The minimal polynomial of three Pauli strings on two qubits

Each site has a spin ½ with Pauli matrices X, Y, Z, and a string is a product of these. Without writing a matrix, find the lowest eigenvalue E₀ of
  (a) H = −X₁X₂ + 3Y₁X₂ − Z₁Y₂
  (b) H = −X₁X₂ − Y₁X₂ − Z₁Y₂
  (c) H = −X₁X₂ − 3Y₁X₂ + 2Z₁Y₂
  (d) H = X₁X₂ + 2Y₁X₂ − 2Z₁Y₂

(a) In H², only commuting pairs leave cross terms:
  2(−X₁X₂)(−Z₁Y₂) = 2Y₁Z₂
  2(3Y₁X₂)(−Z₁Y₂) = 6X₁Z₂
Multiplying on,
  H² = 11 + 2Y₁Z₂ + 6X₁Z₂
  H³ = −13X₁X₂ + 39Y₁X₂ − 31Z₁Y₂
  H⁴ = 161 + 44Y₁Z₂ + 132X₁Z₂

Try H⁴ = a + bH + cH² + dH³. Four of the coefficients require
  Y₁Z₂: 2c = 44
  constant: a + 11c = 161
  X₁X₂: −b − 13d = 0
  Z₁Y₂: −b − 31d = 0
The only solution is a = −81, b = 0, c = 22, d = 0, and it fits every string. No lower degree works, so the eigenvalues are exactly the roots of x⁴ − 22x² + 81 = (x² − 2x − 9)(x² + 2x − 9). The factor x² + 2x − 9 first vanishes at −1 − √10 ≈ −4.16 and x² − 2x − 9 first vanishes at 1 − √10 ≈ −2.16. The lowest root is −1 − √10 ≈ −4.1623.

Dividing out that root leaves q(x) = x³ + (−1 − √10)x² + (−11 + 2√10)x − 9 + 9√10, with q(E₀) = −80 − 8√10, and the projector on the lowest level is
  q(H)/q(E₀) = (1/4)[1 + (√10/10)X₁X₂ − (3√10/10)Y₁X₂ + Z₁Y₂ + (√10/10)Y₁Z₂ + (3√10/10)X₁Z₂].
Its trace is 4·(1/4) = 1, the number of ground states, and each coefficient in the bracket is that string's mean over them. As a check, ⟨H⟩ = −√10/10 + 3·(−3√10/10) − 1 = −1 − √10.

(b) The cross terms are
  2(−X₁X₂)(−Z₁Y₂) = 2Y₁Z₂
  2(−Y₁X₂)(−Z₁Y₂) = −2X₁Z₂
Multiplying on,
  H² = 3 + 2Y₁Z₂ − 2X₁Z₂
  H³ = −5X₁X₂ − 5Y₁X₂ − 7Z₁Y₂
  H⁴ = 17 + 12Y₁Z₂ − 12X₁Z₂

Try H⁴ = a + bH + cH² + dH³. Four of the coefficients require
  Y₁Z₂: 2c = 12
  constant: a + 3c = 17
  X₁X₂: −b − 5d = 0
  Z₁Y₂: −b − 7d = 0
The only solution is a = −1, b = 0, c = 6, d = 0, which fits every string and gives x⁴ − 6x² + 1 = (x² − 2x − 1)(x² + 2x − 1). The factor x² + 2x − 1 first vanishes at −1 − √2 ≈ −2.41 and x² − 2x − 1 first vanishes at 1 − √2 ≈ −0.41. The lowest root is −1 − √2 ≈ −2.4142.

Now q(x) = x³ + (−1 − √2)x² + (−3 + 2√2)x − 1 + √2, with q(E₀) = −16 − 8√2, and
  q(H)/q(E₀) = (1/4)[1 + (√2/2)X₁X₂ + (√2/2)Y₁X₂ + Z₁Y₂ + (√2/2)Y₁Z₂ − (√2/2)X₁Z₂].
Its trace is 4·(1/4) = 1. As a check, ⟨H⟩ = −√2/2 − √2/2 − 1 = −1 − √2.

(c) The cross terms are
  2(−X₁X₂)(2Z₁Y₂) = −4Y₁Z₂
  2(−3Y₁X₂)(2Z₁Y₂) = 12X₁Z₂
Multiplying on,
  H² = 14 − 4Y₁Z₂ + 12X₁Z₂
  H³ = −22X₁X₂ − 66Y₁X₂ + 68Z₁Y₂
  H⁴ = 356 − 112Y₁Z₂ + 336X₁Z₂

Try H⁴ = a + bH + cH² + dH³. Four of the coefficients require
  Y₁Z₂: −4c = −112
  constant: a + 14c = 356
  X₁X₂: −b − 22d = 0
  Z₁Y₂: 2b + 68d = 0
The only solution is a = −36, b = 0, c = 28, d = 0, which fits every string and gives x⁴ − 28x² + 36 = (x² − 4x − 6)(x² + 4x − 6). The factor x² + 4x − 6 first vanishes at −2 − √10 ≈ −5.16 and x² − 4x − 6 first vanishes at 2 − √10 ≈ −1.16. The lowest root is −2 − √10 ≈ −5.1623.

Now q(x) = x³ + (−2 − √10)x² + (−14 + 4√10)x − 12 + 6√10, with q(E₀) = −160 − 32√10, and
  q(H)/q(E₀) = (1/4)[1 + (√10/10)X₁X₂ + (3√10/10)Y₁X₂ − Z₁Y₂ − (√10/10)Y₁Z₂ + (3√10/10)X₁Z₂].
Its trace is 4·(1/4) = 1. As a check, ⟨H⟩ = −√10/10 − 3·(3√10/10) + 2·(−1) = −2 − √10.

(d) The cross terms are
  2(X₁X₂)(−2Z₁Y₂) = −4Y₁Z₂
  2(2Y₁X₂)(−2Z₁Y₂) = 8X₁Z₂
Multiplying on,
  H² = 9 − 4Y₁Z₂ + 8X₁Z₂
  H³ = 17X₁X₂ + 34Y₁X₂ − 38Z₁Y₂
  H⁴ = 161 − 72Y₁Z₂ + 144X₁Z₂

Try H⁴ = a + bH + cH² + dH³. Four of the coefficients require
  Y₁Z₂: −4c = −72
  constant: a + 9c = 161
  X₁X₂: b + 17d = 0
  Z₁Y₂: −2b − 38d = 0
The only solution is a = −1, b = 0, c = 18, d = 0, which fits every string and gives x⁴ − 18x² + 1 = (x² − 4x − 1)(x² + 4x − 1). The factor x² + 4x − 1 first vanishes at −2 − √5 ≈ −4.24 and x² − 4x − 1 first vanishes at 2 − √5 ≈ −0.24. The lowest root is −2 − √5 ≈ −4.2361.

Now q(x) = x³ + (−2 − √5)x² + (−9 + 4√5)x − 2 + √5, with q(E₀) = −80 − 32√5, and
  q(H)/q(E₀) = (1/4)[1 − (√5/5)X₁X₂ − (2√5/5)Y₁X₂ + Z₁Y₂ − (√5/5)Y₁Z₂ + (2√5/5)X₁Z₂].
Its trace is 4·(1/4) = 1. As a check, ⟨H⟩ = −√5/5 + 2·(−2√5/5) − 2 = −2 − √5.